One electron on the bare nuclei of C₃H₇NO₂ (SMILES CNCC(=O)O)

The 13 nuclei of C₃H₇NO₂ are fixed by this idealized Z-matrix, in bohr and degrees:
C1
N2 C1 2.75
C3 N2 2.8 C1 111
C4 C3 2.9 N2 113 C1 −75
O5 C4 2.3 C3 126 N2 155
O6 C4 2.55 C3 114 N2 −30
H7 C1 2.05 N2 112 C3 60
H8 C1 2.05 N2 109 C3 180
H9 C1 2.05 N2 111 C3 −60
H10 N2 1.95 C1 109 H7 −60
H11 C3 2.05 N2 109 C1 165
H12 C3 2.05 N2 111 C1 45
H13 O6 1.85 C4 104 C3 180
One nonrelativistic electron in ℝ³ has H = −½Δ − Σ Zᵢ/rᵢ in atomic units. We enclose the deepest levels of this ion, C₃H₇NO₂⁴⁷⁺.

Bounds are rounded outwards (lower ones down, upper ones up). Percentages come from the printed numbers.

Near a nucleus Z, the other 12 attract by Φ + U₁ + U₂ + …, where the multipole Uₗ has the angular mean square (Mₗrˡ)²/(2l+1), so M₁ is the field. Its 1s level should be near e = −Z²/2 − Φ. Distances are shown rounded, but all sums use them unrounded.
C1: Φ = 7/2.75 + 6/4.57 + 6/5.86 + 8/7.65 + 8/6.27 + 3×1/2.05 + 1/3.85 + 1/6.31 + 1/4.87 + 1/7.75 ≈ 9.417, so e ≈ −27.417. The fields, 0.93 from N2, 0.29 from C3, 0.24 from H7, 0.24 from H8 and 8 more, combine to M₁ = 1.43; M₂ = 0.294 and M₃ = 0.222.
N2: Φ = 6/2.75 + 6/2.8 + 6/4.75 + 8/6.88 + 8/5.19 + 1/3.999 + 1/3.93 + 1/3.98 + 1/1.95 + 1/3.97 + 1/4.02 + 1/6.98 ≈ 10.202, so e ≈ −34.702. The fields, 0.79 from C1, 0.77 from C3, 0.30 from O6, 0.27 from C4 and 8 more, combine to M₁ = 1.45; M₂ = 0.279 and M₃ = 0.219.
C3: Φ = 6/4.57 + 7/2.8 + 6/2.9 + 8/4.64 + 8/4.57 + 1/5.09 + 1/6.35 + 1/5.06 + 1/3.90 + 2×1/2.05 + 1/6.10 ≈ 11.301, so e ≈ −29.301. The fields, 0.89 from N2, 0.71 from C4, 0.38 from O6, 0.37 from O5 and 8 more, combine to M₁ = 1.32; M₂ = 0.291 and M₃ = 0.250.
C4: Φ = 6/5.86 + 7/4.75 + 6/2.9 + 8/2.3 + 8/2.55 + 1/5.29 + 1/7.65 + 1/6.69 + 1/4.94 + 1/4.03 + 1/4.01 + 1/3.49 ≈ 12.636, so e ≈ −30.636. The fields, 1.5 from O5, 1.2 from O6, 0.71 from C3, 0.31 from N2 and 8 more, combine to M₁ = 0.307; M₂ = 0.806 and M₃ = 0.451.
O5: Φ = 6/7.65 + 7/6.88 + 6/4.64 + 6/2.3 + 8/4.20 + 1/6.82 + 1/9.56 + 1/8.10 + 1/7.24 + 1/5.51 + 1/4.96 + 1/4.15 ≈ 8.745, so e ≈ −40.745. The fields, 1.1 from C4, 0.45 from O6, 0.28 from C3, 0.15 from N2 and 8 more, combine to M₁ = 2.12; M₂ = 0.628 and M₃ = 0.227.
O6: Φ = 6/6.27 + 7/5.19 + 6/4.57 + 6/2.55 + 8/4.20 + 1/5.45 + 1/7.58 + 1/7.72 + 1/4.40 + 1/5.50 + 1/6.16 + 1/1.85 ≈ 9.431, so e ≈ −41.431. The fields, 0.92 from C4, 0.45 from O5, 0.29 from H13, 0.29 from C3 and 8 more, combine to M₁ = 1.73; M₂ = 0.441 and M₃ = 0.187.

Cutting space into disjoint balls and their exterior, with Neumann conditions, lowers every level. For a nucleus alone in a ball of radius d, the slopes of hydrogen's regular s and p solutions at Zd give floors, in units of Z²: O (d = 0.7) has its first two levels above −0.503×64 and −0.181×64; N (d = 0.8) has its first two levels above −0.503×49 and −0.181×49; C (d = 0.8) has its first two levels above −0.509×36 and −0.193×36; H (d = 0.5) has no level under −3.056. In C4's ball the others attract by at most Σ Z/(distance − 0.8) ≈ 6/5.06 + 7/3.95 + 6/2.1 + 8/1.5 + 8/1.75 + 1/4.49 + 1/6.85 + 1/5.89 + 1/4.14 + 1/3.23 + 1/3.21 + 1/2.69, which rounds up to 17.5. The exterior's potential is harmonic, so it is lowest on some ball's surface. For each ball, here are that attraction, the floors under its first two levels, and the floor under the potential on its surface.
ball | others | first | second | surface
C1 | 12.3 | −30.7 | −19.3 | −19.8
N2 | 13.4 | −38.1 | −22.3 | −22.2
C3 | 15.0 | −33.4 | −22.0 | −22.5
C4 | 17.5 | −35.9 | −24.5 | −25.0
O5 | 10.9 | −43.1 | −22.5 | −22.4
O6 | 11.8 | −44.0 | −23.4 | −23.3
H10 (the worst H) | 14.3 | −17.4 | – | −16.3
So at most 6 levels lie under ρ = −25, set by C4's surface, and the ground energy is at least −44, against −1152 for the united atom.

With that count, Temple's lower bound lies about σ²/(−25 − e) under the energy of a trial function with variance σ². A plain 1s has σ² ≈ M₁²/Z² + 9M₂²/2Z⁴ + 45M₃²/Z⁶. The factor 1 + Σ Uₗ(1/(lZ²) + r/((l+1)Z)), over l ≤ L, cancels those multipoles and gains about 9M₁²/4Z⁴ + 15M₂²/2Z⁶ + 525M₃²/8Z⁸.
C1: σ² ≈ 1.43²/36 + 0.294²/288 + 0.222²/1037 ≈ 0.057, and with every remainder bounded it is at most 0.058, costing 0.058/2.42 = 0.024. Polarizing gains 0.0036 + 1.4×10⁻⁵ + 1.9×10⁻⁶, and leaves σ² ≤ 0.00073, 0.00020, 0.00014 for L = 1, 2, 3.
N2: σ² ≈ 1.45²/49 + 0.279²/534 + 0.219²/2614 ≈ 0.043, and with every remainder bounded it is at most 0.044, costing 0.044/9.70 = 0.0045. Polarizing gains 0.0020 + 5.0×10⁻⁶ + 5.5×10⁻⁷, and leaves σ² ≤ 0.00019, 5.4×10⁻⁵, 3.2×10⁻⁵ for L = 1, 2, 3.
C3: σ² ≈ 1.32²/36 + 0.291²/288 + 0.250²/1037 ≈ 0.049, and with every remainder bounded it is at most 0.049, costing 0.049/4.30 = 0.011. Polarizing gains 0.0030 + 1.4×10⁻⁵ + 2.4×10⁻⁶, and leaves σ² ≤ 0.00048, 0.00017, 8.8×10⁻⁵ for L = 1, 2, 3.
C4: σ² ≈ 0.307²/36 + 0.806²/288 + 0.451²/1037 ≈ 0.0051, and with every remainder bounded it is at most 0.0053, costing 0.0053/5.64 = 0.00094. Polarizing gains 0.00016 + 0.00010 + 7.9×10⁻⁶, and leaves σ² ≤ 0.0026, 0.00027, 3.0×10⁻⁵ for L = 1, 2, 3.
O5: σ² ≈ 2.12²/64 + 0.628²/910 + 0.227²/5825 ≈ 0.071, and with every remainder bounded it is at most 0.072, costing 0.072/15.7 = 0.0046. Polarizing gains 0.0025 + 1.1×10⁻⁵ + 2.0×10⁻⁷, and leaves σ² ≤ 0.00068, 6.4×10⁻⁵, 5.0×10⁻⁵ for L = 1, 2, 3.
O6: σ² ≈ 1.73²/64 + 0.441²/910 + 0.187²/5825 ≈ 0.047, and with every remainder bounded it is at most 0.048, costing 0.048/16.4 = 0.0029. Polarizing gains 0.0016 + 5.6×10⁻⁶ + 1.4×10⁻⁷, and leaves σ² ≤ 0.00032, 3.1×10⁻⁵, 2.3×10⁻⁵ for L = 1, 2, 3.

Lehmann's method treats the 6 functions together: if (H−λ)(H−ρ) is negative on the span of m of them, m levels lie between λ and ρ. Terms between sites are bounded by Cauchy–Schwarz. This and Ritz's upper bounds take 0.9 s of interval arithmetic. The table has each level's enclosure without polarization, its widths before rounding as L grows, and the best enclosure.
level | near | L=0 | widths at L=1, 2, 3 | best | width/Φ
1 | O6 | [−41.4343, −41.4313] | 2×10⁻⁵, 2×10⁻⁶, 1×10⁻⁶ | [−41.433008, −41.433006] | 2×10⁻⁵%
2 | O5 | [−40.7492, −40.7446] | 4×10⁻⁵, 4×10⁻⁶, 3×10⁻⁶ | [−40.747158, −40.747154] | 5×10⁻⁵%
3 | N2 | [−34.7066, −34.7020] | 2×10⁻⁵, 5×10⁻⁶, 3×10⁻⁶ | [−34.704041, −34.704037] | 4×10⁻⁵%
4 | C4 | [−30.63674, −30.63579] | 0.0005, 5×10⁻⁵, 7×10⁻⁶ | [−30.636083, −30.636075] | 6×10⁻⁵%
5 | C3 | [−29.313, −29.300] | 0.0001, 4×10⁻⁵, 2×10⁻⁵ | [−29.30386, −29.30384] | 0.0002%
6 | C1 | [−27.441, −27.417] | 0.0003, 8×10⁻⁵, 5×10⁻⁵ | [−27.42073, −27.42067] | 0.0006%

The O levels spread over at least 0.685, from O6 up to O5. The C levels spread over at least 3.21, from C4 up to C1. To more digits C1's e is in [−27.4170999, −27.4170998], so level 6 lies between 0.00357 and 0.00364 below it. The balls' −44 was 6.2% too low.